Blume–Emery–Griffiths model on the three-layer fcc(111) film, with J₁, J₁′, J₁″, K₁ and D

The infinite three-layer fcc(111) film consists of the integer points (x, y, z) with x − y ≡ z mod 3 and z = 0, 2 (type A) or 1 (type B), with metric R² = x² + xy + y² + 2z². Each site has a spin S = 0 or ±1, and H = Σ J SᵢSⱼ + Σ K Sᵢ²Sⱼ² + Σ D Sᵢ², counting each pair once, with couplings labelled by symmetry class.

class | R² | example | pairs per site
1 | 3 | (0,0,0) to (1,1,0), A–A | 2
1′ | 3 | (0,0,0) to (1,0,1), A–B | 2
1″ | 3 | (1,0,1) to (0,2,1), B–B | 1

Bound the ground-state energy per site, E₀, for (J₁, J₁′, J₁″, K₁, D) = (10, 7, 1, 10, −4), (−8, 6, 8, 1, 18) and (6, 1, −2, 1, 1).

With spatial averages Q = ⟨S²⟩, C = ⟨SᵢSⱼ⟩ and X = ⟨Sᵢ²Sⱼ²⟩, the energy per site is E = 2J₁C₁ + 2J₁′C₁′ + J₁″C₁″ + 2K₁X₁ + (2/3)DQ_A + (1/3)DQ_B. An inequality that holds in every state of a small cluster can be averaged over all the cluster's symmetry images. That makes it a linear constraint on these moments in any configuration, periodic or not. Below, a, b, c, … are the values on a cluster's sites, in order, and brackets give the classes of their pairs. Each step adds a constraint that the last optimum violates, and minimizes E again. The steps were picked from a wider search, with the final certificate known.

For (10, 7, 1, 10, −4), E = −(8/3)Q_A − (4/3)Q_B + 20C₁ + 14C₁′ + C₁″ + 20X₁. Term by term, E ≥ −39 at the moments (Q_A, Q_B, C₁, C₁′, C₁″, X₁) = (1, 1, −1, −1, −1, 0).
On the pair a (0,0,0), b (1,1,0) [types AA; in class 1], ab + a²b² ≥ 0 in all 3² states, so L₁ = C₁ + X₁ ≥ 0. It was −1 at the last optimum; now linear programming gives E ≥ −19 at (1, 1, −1, −1, −1, 1).
On the equilateral triangle a (0,0,0), b (0,−1,1), c (1,0,1) [types ABB; ab, ac in class 1′; bc in 1″], ab + ac + bc ≥ −1 in all 3³ states, so L₂ = 1 + 2C₁′ + C₁″ ≥ 0. It was −2; now E ≥ −17 at (1, 1, −1, −1, 1, 1).
On (0,0,0), (1,1,0), (1,0,1) [types AAB; ab in 1; ac, bc in 1′], a² + b² + ab + ac + bc − a²b² ≥ 0 in all 3³ states, so L₃ = 2Q_A + C₁ + 2C₁′ − X₁ ≥ 0. It was −2, but (1, 1, 0, −1, 1, 0) still reaches −17.
On the sites of L₁, −a² − b² + a²b² ≥ −1 in all 3² states, so L₄ = 1 − 2Q_A + X₁ ≥ 0. It was −1; now E ≥ −29/3 at (1/2, 1, 0, −1/2, 0, 0).
On (2,−1,0), (0,0,0), (1,1,0) [types AAA; all pairs in class 1], −a² − b² − c² + a²b² + a²c² + b²c² ≥ −1 in all 3³ states, so L₅ = 1 − 3Q_A + 3X₁ ≥ 0. It was −1/2; now E ≥ −73/9 at (2/3, 1, −1/3, −1/3, −1/3, 1/3).
On the regular tetrahedron a (2,−1,0), b (0,0,0), c (1,1,0), d (1,0,1) [types AAAB; ab, ac, bc in 1; ad, bd, cd in 1′], a² + b² + c² + 2ab + 2ac + ad + 2bc + bd + cd ≥ 0 in all 3⁴ states, so L₆ = Q_A + 2C₁ + C₁′ ≥ 0. It was −1/3; now E ≥ −65/9 at (1/3, 1, 0, −1/3, −1/3, 0).
On the regular tetrahedron a (0,0,0), b (0,−1,1), c (1,0,1), d (−1,1,1) [types ABBB; ab, ac, ad in 1′; bc, bd, cd in 1″], 2a² + 2ab + 2ac + 2ad + bc + bd + cd ≥ −1 in all 3⁴ states, so L₇ = 1 + 2Q_A + 6C₁′ + 3C₁″ ≥ 0. It was −4/3; now E ≥ −61/9 at (1/3, 1, 0, −1/3, 1/9, 0).
The certificate is E + 61/9 = (4/3)L₃ + (46/9)L₅ + (28/3)L₆ + (1/3)L₇ + (4/3)(1 − Q_B) + 6X₁, in which no term is negative. From above, a search of periodic cells suggests S = −1 where 3x + 3y + z ≡ 0, 2, 7, 10, 13 mod 18; S = +1 for 1, 4, 9, 11, 16; otherwise S = 0 (18-site cell). Per cell SᵢSⱼ sums to 0 over 36, −12 over 36 and 2 over 18 pairs, which matches the optimum, so E₀ = −61/9.
Relative to the ordering energy (a uniformly random configuration’s energy minus this one’s), 56/9 + 61/9 = 13, the gap went 248%, 94%, 79%, 79%, 22%, 10%, 3.4%, 0, and dropping one constraint reopens it to 6.8% (L₃), 20% (L₅), 8.5% (L₆) or 3.4% (L₇). For general couplings the multipliers are (4J₁′ − 2J₁ − 4J₁″)/3 on L₃, (6J₁′ − 4J₁″ − 2D)/9 on L₅, (4J₁ − 2J₁′ + 2J₁″)/3 on L₆, J₁″/3 on L₇, −D/3 on (1 − Q_B) and (6K₁ + 2D − 2J₁ − 2J₁′)/3 on X₁. Varying D alone, the proof holds for −13 ≤ D ≤ 0.

For (−8, 6, 8, 1, 18), E = 12Q_A + 6Q_B − 16C₁ + 12C₁′ + 8C₁″ + 2X₁. With L₁ to L₇, E ≥ −20 at (0, 0, 1, 1/3, −1, 0).
On the sites of L₁, the integer N = b−a has ⟨N⟩ = 0 and ⟨N²⟩ = 2Q_A − 2C₁, so N(N−1) ≥ 0 gives L₈ = Q_A − C₁ ≥ 0. It was −1; now E ≥ −10 at (1, 0, 1, 0, −1, 1).
On the sites of L₂, b² + c² + ab + ac + 2bc ≥ 0 in all 3³ states, so L₉ = Q_B + C₁′ + C₁″ ≥ 0. It was −1; now E ≥ −6 at (1, 0, 1, −1, 1, 1).
On (0,0,0), (1,0,1) [types AB; in class 1′], b² + ab ≥ 0 in all 3² states, so L₁₀ = Q_B + C₁′ ≥ 0. It was −1; now E ≥ −5 at (1, 1/2, 1, −1/2, 0, 1).
On the regular tetrahedron a (0,0,0), b (0,−1,1), c (1,0,1), d (−1,1,1) [types ABBB], add these lines, whose means follow the arrows:
  2a² → 2Q_A
  b² + c² + d² → 3Q_B
  3(ab + ac + ad) → 9C₁′
  2(bc + bd + cd) → 6C₁″
Over 3⁴ states the least sum is 0, so L₁₁ = 2Q_A + 3Q_B + 9C₁′ + 6C₁″ ≥ 0. It was −1; now E ≥ −4 at (1, 1/3, 1, −1/3, 0, 1).
The certificate is E + 4 = 2L₄ + 14L₈ + 2L₉ + L₁₀ + L₁₁ + 2(1 − C₁). Take S = +1 where 3x + z ≡ 1 mod 9; S = 0 for 4, 7; otherwise S = −1 (9-site cell). Per cell SᵢSⱼ sums to 18 over 18, −6 over 18 and 0 over 9 pairs, which matches the optimum, so E₀ = −4.
Relative to the ordering energy, 116/9 + 4 = 152/9, the gap went 95%, 36%, 12%, 5.9%, 0, and dropping one constraint reopens it to 3.9% (L₄), 71% (L₈), 3.9% (L₉), 3.9% (L₁₀) or 5.9% (L₁₁). The simpler choice of S = −1 on type A and S = 0 on type B has moments (1, 0, 1, 0, 0, 1), so the certificate's nonzero term is L₁₁ = 2, and it lies 2 above the lower bound.

For (6, 1, −2, 1, 1), E = (2/3)Q_A + (1/3)Q_B + 12C₁ + 2C₁′ − 2C₁″ + 2X₁. With L₁ to L₁₁, E ≥ −28/3 at (1, 0, −1, 1, 1, 1).
On (1,0,1), (0,2,1) [types BB; in class 1″], (b−a)(b−a−1) ≥ 0 gives L₁₂ = Q_B − C₁″ ≥ 0. It was −1; now E ≥ −9 at (1, 1, −1, 1, 1, 1).
On the sites of L₅, 2a² + 2b² + 2c² + 3ab + 3ac + 3bc − a²b² − a²c² − b²c² ≥ 0 in all 3³ states, so L₁₃ = 2Q_A + 3C₁ − X₁ ≥ 0. It was −2; now E ≥ −41/9 at (2/3, 1, −1/3, 0, 1, 1/3).
The certificate is E + 41/9 = (4/3)L₁ + (26/9)L₄ + 2L₆ + (1/3)L₁₂ + (20/9)L₁₃ + (5/3)(1 − C₁″). Take S = −1 where 3x + z ≡ 0, 8 mod 9; S = 0 for 5, 6; otherwise S = +1 (9-site cell). Per cell SᵢSⱼ sums to −6 over 18, 0 over 18 and 9 over 9 pairs, which matches the optimum, so E₀ = −41/9.
Relative to the ordering energy, 14/9 + 41/9 = 55/9, the gap went 78%, 73%, 0, and dropping one constraint reopens it to 11% (L₄), 11% (L₆), 5.5% (L₁₂) or 73% (L₁₃). Dropping just L₁ costs nothing. As X₁ = 1/3 + L₁ − (1/3)L₄ − (1/3)L₁₃, any configuration within ε of E₀ has 1/3 − (3/20)ε ≤ X₁ ≤ 1/3 + (3/4)ε.

The searches whose results were kept took 0.07 s, with candidate clusters and inequalities already listed.